Weighted cluster bounds for the Hubbard model of poly(2,5-cyclopentadienonylene oxide)

An infinite chain of C5H2O2 units is modelled by one π orbital on each of the sites A, B, C, D, E (carbon); F (carbonyl oxygen); G (two-coordinate oxygen). Each cell's bonds, with the far end's cell offset in brackets, are of five types:
  α: A–B, C–D, with t = 2.6
  β: E–F, with t = 2.6
  γ: A–E, D–E, with t = 2.2
  δ: B–C, with t = 2.2
  ζ: D–G, G–A(1), with t = 1.8
Coordination numbers are 3 for A, D and E, 2 for B, C and G, and 1 for F.

  H = −Σ_bonds t T_ij + Σ_sites [(U/2) q_i² + ε q_i],

with T_ij = Σ_σ (c†_iσ c_jσ + h.c.) and q_i = n_i − Z_i. Here U = 8; ε = 0, Z = 1 on A, B, C, D and E; ε = −2.4, Z = 1 on F; ε = −2, Z = 2 on G. Energies are in eV. There are n = 8/7 electrons per site, or 8 per cell, and e is the ground-state energy per site. How well do clusters of 2 to 7 sites, and stars, bound e from below?

Bounds are rounded outwards (lower ones down, upper ones up), and levels are rounded down unless marked “about”. Unless stated otherwise, gaps and percentages come from the printed numbers.

Single bonds. Sharing each site's terms equally among its bonds writes H − μ Σ q_i, with μ = 0.2, as a sum of two-site operators h.
  α, 2 per cell (1 = A, 2 = B): h = −2.6 T_12 + (4/3) q_1² + 2 q_2² − (1/15) q_1 − 0.1 q_2. With N = 0 to 4 electrons the lowest levels are 3.5, 1.75 − 0.05√2753 ≥ −0.8735, −3.7940, −1.0359 and 19/6.
  β, 1 per cell (1 = E, 2 = F): h = −2.6 T_12 + (4/3) q_1² + 4 q_2² − (1/15) q_1 − 2.6 q_2. The levels are 8, 4 − 2.6√2 ≥ 0.3230, −3.3868, 4/3 − (1/15)√1522 ≥ −1.2676 and 8/3.
  γ, 2 per cell (1 = A, 2 = E): h = −2.2 T_12 + (4/3)(q_1² + q_2²) − (1/15)(q_1 + q_2). The levels are 2.8, −0.8, 4/3 − (2/15)√1189 ≥ −3.2643, −14/15 and 38/15.
  δ, 1 per cell (1 = B, 2 = C): h = −2.2 T_12 + 2(q_1² + q_2²) − 0.1(q_1 + q_2). The levels are 4.2, −0.1, 2 − 0.4√146 ≥ −2.8333, −0.3 and 3.8.
  ζ, 2 per cell (1 = D, 2 = G): h = −1.8 T_12 + (4/3) q_1² + 2 q_2² − (1/15) q_1 − 1.1 q_2. The levels are 11.6, 7.35 − 0.15√505 ≥ 3.9791, −0.6292, 131/60 − (1/12)√1153 ≥ −0.6464 and 19/15.
A cell has ⟨Σ q_i⟩ = 0, so e ≥ [2 × (−3.794) − 3.3868 + 2 × (−3.2643) − 2.8333 + 2 × (−0.6464)]/7 ≥ −3.0900.

Stars. Give each site its own terms and half of each of its bonds. Its neighbours then enter through a single orbital 2, with hopping ½√(Σt²).
  A and D: Σt² = 2.6² + 2.2² + 1.8², so h = −√3.71 T_12 + 4 q_1², with lowest level 2 − 0.2√471 ≥ −2.3406 at N = 2.
  B and C: Σt² = 2.6² + 2.2², so h = −√2.9 T_12 + 4 q_1², with lowest level 2 − 0.2√390 ≥ −1.9497 at N = 2.
  E: Σt² = 2.6² + 2 × 2.2², so h = −√4.11 T_12 + 4 q_1², with lowest level 2 − 0.2√511 ≥ −2.5211 at N = 2.
  F: Σt² = 2.6², so h = −1.3 T_12 + 4 q_1² − 2.4 q_1, with lowest level −1.5130 at N = 2.
  G: Σt² = 2 × 1.8², so h = −√1.62 T_12 + 4 q_1² − 2 q_1, with lowest level −0.5101 at N = 2.
So e ≥ [2 × (−2.3406) + 2 × (−1.9497) − 2.5211 − 1.5130 − 0.5101]/7 ≥ −1.8750.

Upper bounds come from trial states. Uncorrelated sites, filled at random so as to minimize just the on-site terms, have energy 0. A Hartree–Fock state (local spins up to 0.36, a net spin of 0.04 per site) gives e ≤ −1.1674. Matrix-product states of bond dimension 16, 40 and 100 give e ≤ −1.4335, −1.4544 and −1.4549. A gap is the distance from a lower bound to −1.4549, relative to the energy 1.4549 gained over the uncorrelated sites.

Anderson's clusters. Averaging a ground state over the lattice's symmetries keeps its energy and gives equivalent terms equal means. The equivalent sites are A ~ D and B ~ C. So if a cluster operator h has the same total coefficient, for each type of term, as one cell of H − μ Σ q_i, then 7e = ⟨h⟩, which is at least the lowest level λ of h over all sectors of particle number and Sᶻ. Each bound has its own best μ, and a cluster's means refer to a mixture of the lowest states of h with the right density. Several clusters (I, II, …) may share h, and then their λ add. In equal sharing, each of them counts once for every symmetric copy that it has per cell. The table gives the lower bound on e when each total is shared equally, and when the shares are optimized. Sites are named by position, so B1 is site B of cell 1.
row | sites | shape | bonds | largest sector | equal weights | optimized | gap | seconds
(a) | A0 B0 E0; A0 E0 F0; A0 B0 C0; C0 D0 G0 | path; path; path; path | 1α 1γ; 1β 1γ; 1α 1δ; 1α 1ζ | 9 | −2.1564 | −1.9730 | 36% | 0.5
(b) | A0 B0 C0; A0 E0 F0; D0 G0 A1 | path; path; path | 1α 1δ; 1β 1γ; 2ζ | 9 | −2.2903 | −2.1117 | 45% | 0.3
(c) | C0 D0 E0 G0; A0 D0 E0 F0; A0 B0 C0 D0 | star; star; path | 1α 1γ 1ζ; 1β 2γ; 2α 1δ | 36 | −1.9056 | −1.7187 | 18% | 0.5
(d) | C0 D0 E0 F0 G0; A0 B0 C0 D0 E0; C0 D0 G0 A1 B1 | tree; 5-ring; path | 1α 1β 1γ 1ζ; 2α 2γ 1δ; 2α 2ζ | 100 | −1.9392 | −1.6318 | 12% | 1
(e) | B0 C0 D0 E0 G0; A0 B0 D0 E0 F0; C0 D0 E0 G0 A1 | tree; tree; tree | 1α 1γ 1δ 1ζ; 1α 1β 2γ; 1α 1γ 2ζ | 100 | −2.0019 | −1.6467 | 13% | 2
(f) | B0 C0 D0 E0 F0 G0; A0 C0 D0 E0 G0 A1 | tree; tree | 1α 1β 1γ 1δ 1ζ; 1α 2γ 2ζ | 400 | −1.9902 | −1.6379 | 13% | 3
(g) | B0 C0 D0 E0 F0 G0; A0 D0 E0 F0 G0 A1 | tree; tree | 1α 1β 1γ 1δ 1ζ; 1β 2γ 2ζ | 400 | −1.9492 | −1.6243 | 12% | 3
(h) | A0 B0 C0 D0 E0 F0 G0; A0 B0 C0 D0 E0 G0 A1 | 5-ring, two dangling sites; 5-ring, two dangling sites | 2α 1β 2γ 1δ 1ζ; 2α 2γ 1δ 2ζ | 1225 | −1.6131 | −1.4860 | 2.1% | 8
With equal weights (d), (e), (f) and (g) each lose to some smaller cluster.

Number the sites as listed, from 1. Row (b) has bonds α 12, δ 23 in I, β 23, γ 12 in II and ζ 12 23 in III. Its optimized weights, at μ = 0.97, round to
  h on I = −5.2 T_12 − 2.2 T_23 + 3.12 q_1² + 8.07 q_2² − 0.07 q_3² − 0.84 q_1 − 2.05 q_2 + 0.11 q_3.
  h on II = −2.6 T_23 − 4.4 T_12 + 3.84 q_1² + 4 q_2² + 4 q_3² − 3.37 q_3 − 1.26 q_1 − 0.97 q_2.
  h on III = −3.6(T_12 + T_23)/2 + 1.04(q_1² + q_3²)/2 + 4 q_2² − 2.97 q_2 + 0.16(q_1 + q_3)/2.
With 0, 1, 2, … electrons the lowest levels are about 13.90, 0.54, −6.993, −6.996, −6.992, −1.67, 8.34 on I; 17.44, 6.85, −1.91, −6.578, −6.578, −1.50, 6.24 on II; 22.82, 7.42, −0.81, −1.207, −1.208, −0.18, 1.20 on III. The proved minima give e ≥ [−6.9959 − 6.5785 − 1.2082]/7 = −2.1118. A separate certificate, not shown, has less rounded coefficients, and its own minima over all particle numbers give −2.1117.

Row (c) has bonds α 12, γ 23, ζ 24 in I, β 34, γ 13 23 in II and α 12 34, δ 23 in III. In its certificate, at μ = 0.18, h is the sum over rows of the coefficient times the average of the operators.
operators | equal share | mean at equal shares (uncertified) | optimized coefficient, rounded
T_ij on α bonds, total −5.2:
  I: T_12 | 1/2 | 1.19 | −2.59
  III: T_12, T_34 | 1/2 | 1.27 | −2.61
T_ij on γ bonds, total −4.4:
  I: T_23 | 1/2 | 1.13 | −1.62
  II: T_13, T_23 | 1/2 | 0.65 | −2.78
q_i² on A and D, total 8:
  I: q_2² | 1/3 | 0.35 | 6.99
  II: q_1², q_2² | 1/3 | 0.08 | 0
  III: q_1², q_4² | 1/3 | 0.21 | 1.01
q_i² on B and C, total 8:
  I: q_1² | 1/2 | 0.19 | 1.26
  III: q_2², q_3² | 1/2 | 0.33 | 6.74
q_i² on E, total 4:
  I: q_3² | 2/3 | 0.20 | −0.14
  II: q_3² | 1/3 | 0.34 | 4.14
q_i on A and D, total −0.36:
  I: q_2 | 1/3 | −0.01 | −0.24
  II: q_1, q_2 | 1/3 | −0.02 | 0
  III: q_1, q_4 | 1/3 | 0.02 | −0.12
q_i on B and C, total −0.36:
  I: q_1 | 1/2 | 0.02 | 0.17
  III: q_2, q_3 | 1/2 | −0.02 | −0.53
q_i on E, total −0.18:
  I: q_3 | 2/3 | 0.06 | −0.07
  II: q_3 | 1/3 | −0.07 | −0.11
The terms that leave no choice add −3.6 T_24 + 4 q_4² − 2.18 q_4 on I; −2.6 T_34 + 4 q_4² − 2.58 q_4 on II; −2.2 T_23 on III.
The levels are about 28.61, 12.80, 1.46, −2.11, −4.354, −4.355, −4.354, −0.84, 7.97 on I; 10.83, 2.42, −3.26, −3.883, −3.883, −3.883, −3.883, −0.66, 5.45 on II; 8.40, 2.26, −1.94, −3.00, −3.792, −3.17, −2.27, 1.47, 7.10 on III. The proved minima give e ≥ [−4.3547 − 3.8834 − 3.7925]/7 ≥ −1.7187. Equal weights let ⟨T_23⟩ in I exceed ⟨T_13⟩ in II by 0.48, and the optimum brings both to about 0.91.

Reweighting (c) gains 0.1869, or 41% of its gap at equal weights. By the unrounded bounds of separate runs, reweighting only q_i² gives 89% of that gain, only q_i gives 11% and only T_ij gives 10%. Reweighting all but q_i² gives 19%, all but q_i gives 99% and all but T_ij gives 92%.

The gap 0.2638 of (c) splits among the terms of H by the difference of their uncertified means:
term | coefficient per site | mean in the bound | in the best trial state | part of the gap
T_ij on α bonds | −26/35 | 1.3697 | 1.4538 | −0.0625
T_ij on β bonds | −13/35 | 1.2313 | 1.4931 | −0.0972
T_ij on γ bonds | −22/35 | 0.9069 | 0.5329 | 0.2351
T_ij on δ bonds | −11/35 | 1.1010 | 0.5622 | 0.1693
T_ij on ζ bonds | −18/35 | 0.6384 | 0.3408 | 0.1531
q_i² on A and D | 8/7 | 0.2785 | 0.2493 | −0.0334
q_i² on B and C | 8/7 | 0.2863 | 0.2394 | −0.0536
q_i² on E | 4/7 | 0.3085 | 0.2768 | −0.0181
q_i² on F | 4/7 | 0.2296 | 0.2249 | −0.0027
q_i² on G | 4/7 | 0.1124 | 0.0607 | −0.0295
q_i on F | −12/35 | 0.1394 | 0.0889 | 0.0173
q_i on G | −2/7 | −0.1093 | −0.0599 | −0.0141
These approximate parts add up to 0.2637.

Result: −1.4860 ≤ e ≤ −1.4549 eV, a gap of 2.1%. The lower bound comes from row (h), by a separate certificate that is not shown. The best mean-field energy found, −1.1674, is too high by 0.2875 to 0.3186.